An image state above a polarizable sheet in a pressing field

A sheet with screening length r₀ = 100 gives v = 0.25/z − 0.25∫₀^∞ e^(−t) dt/(z + 50t). In atomic units H = −½ d²/dz² + V on the continuum z > 0, with a hard wall at 0 and V = −v + 0.0001z. Enclose E, the lowest level.

Bounds are rounded outwards (lower ones down, upper ones up), and coefficients so as to raise the parabola; even an exact value may get a small safety margin. Gaps and percentages come from the printed numbers.

Near 0, v ≈ 0.25/z − 0.005 ln(28.07/z), and far out v ≈ 12.5/z² − 1250/z³. Since V ≥ −0.25/z, the Coulomb level with no nodes, n = 1, gives E ≥ −0.25²/(2·1²) = −1/32. V is concave in z², so it lies below the parabola −0.02777 + 0.0001125z² that touches at z = 10. Its frequency is ω = √0.000225, so E ≤ −0.02777 + 1.5ω ≤ −0.00526.

The positive function ψ = z (z + 3.2)^(−0.0704) exp(−0.228z) has
  Hψ/ψ = V − 0.025992 + 0.25/z − 0.0380512/(z + 3.2) − 0.03767808/(z + 3.2)².
Interval arithmetic shows that this exceeds −0.0207 everywhere, so by Barta's theorem E does too.
Some values, each from the unrounded v:
z | z·v | V | parabola | Hψ/ψ
0.2 | 0.245 | −1.23 | −0.0278 | −0.0156
0.6 | 0.238 | −0.397 | −0.0277 | −0.0190
2 | 0.222 | −0.111 | −0.0273 | −0.0205
3 | 0.213 | −0.0708 | −0.0268 | −0.0206
5 | 0.200 | −0.0394 | −0.0250 | −0.0206
6 | 0.194 | −0.0317 | −0.0237 | −0.0206
10 | 0.175 | −0.0165 | −0.0165 | −0.0206
20 | 0.145 | −0.00526 | 0.0172 | −0.0205
30 | 0.126 | −0.00119 | 0.0735 | −0.0200

Temple's E ≥ ⟨H⟩ − variance/(ρ − ⟨H⟩) needs a floor ρ under all but one level. Counting nodes in a staircase below V gives ρ = −0.0005. The trial φ = z exp(−0.25z) has Hφ = z (−0.03125)exp(−0.25z) + (V + 0.25/z)φ, so ⟨H⟩ ≈ 0.03125 − 0.05234 + 0.00060 = −0.02049, the first term being kinetic, with variance 5.03e-6. Subtracting 5.03e-6/0.0200 gives E ≥ −0.02075.

Lehmann's and Ritz's bounds from z (1 + (α − 0.25)z)exp(−αz), with a geometric sequence of α chosen afresh in each row. The moments (uncertified) are Ritz's, and the variance is that of the mixture with the highest Temple bound. Gaps are relative to the last ⟨v⟩.
functions | first α | ratio | ⟨z⟩ | ⟨v⟩ | variance | lower | upper | gap/⟨v⟩ | seconds, given the α
1 | 0.25 | – | 6.00 | 0.0523 | 5.0e-6 | −0.02075 | −0.02048 | 0.0055 | 0.008
2 | 0.24 | 1.5 | 6.36 | 0.0492 | 1.7e-7 | −0.0205907 | −0.0205824 | 1.7e-4 | 0.01
3 | 0.17 | 1.5 | 6.39 | 0.0491 | 1.0e-7 | −0.0205894 | −0.0205842 | 1.1e-4 | 0.01
5 | 0.2 | 1.3 | 6.39 | 0.0491 | 2.6e-8 | −0.02058541 | −0.02058461 | 1.6e-5 | 0.01
8 | 0.2 | 1.3 | 6.39 | 0.0491 | 3.1e-9 | −0.020584680 | −0.020584624 | 1.1e-6 | 0.02
12 | 0.2 | 1.3 | 6.39 | 0.0491 | 2.3e-10 | −0.0205846272 | −0.0205846247 | 5.1e-8 | 0.03

So −0.0205846272 ≤ E ≤ −0.0205846247. Half of the variance comes from z < 2.1 with one function, and from z < 25 with 12. Relative to ⟨v⟩, the earlier lower bounds fall short of the best upper one by 22% (Coulomb) and 0.23% (Barta).

Some low levels:
level | parabola | lower | upper
1 | −0.00526 | −0.020585 | −0.020584
2 | 0.005034 | −0.000224 | −0.000222
3 | 0.008665 | 0.004822 | 0.004823
4 | 0.011397 | 0.007991 | 0.007993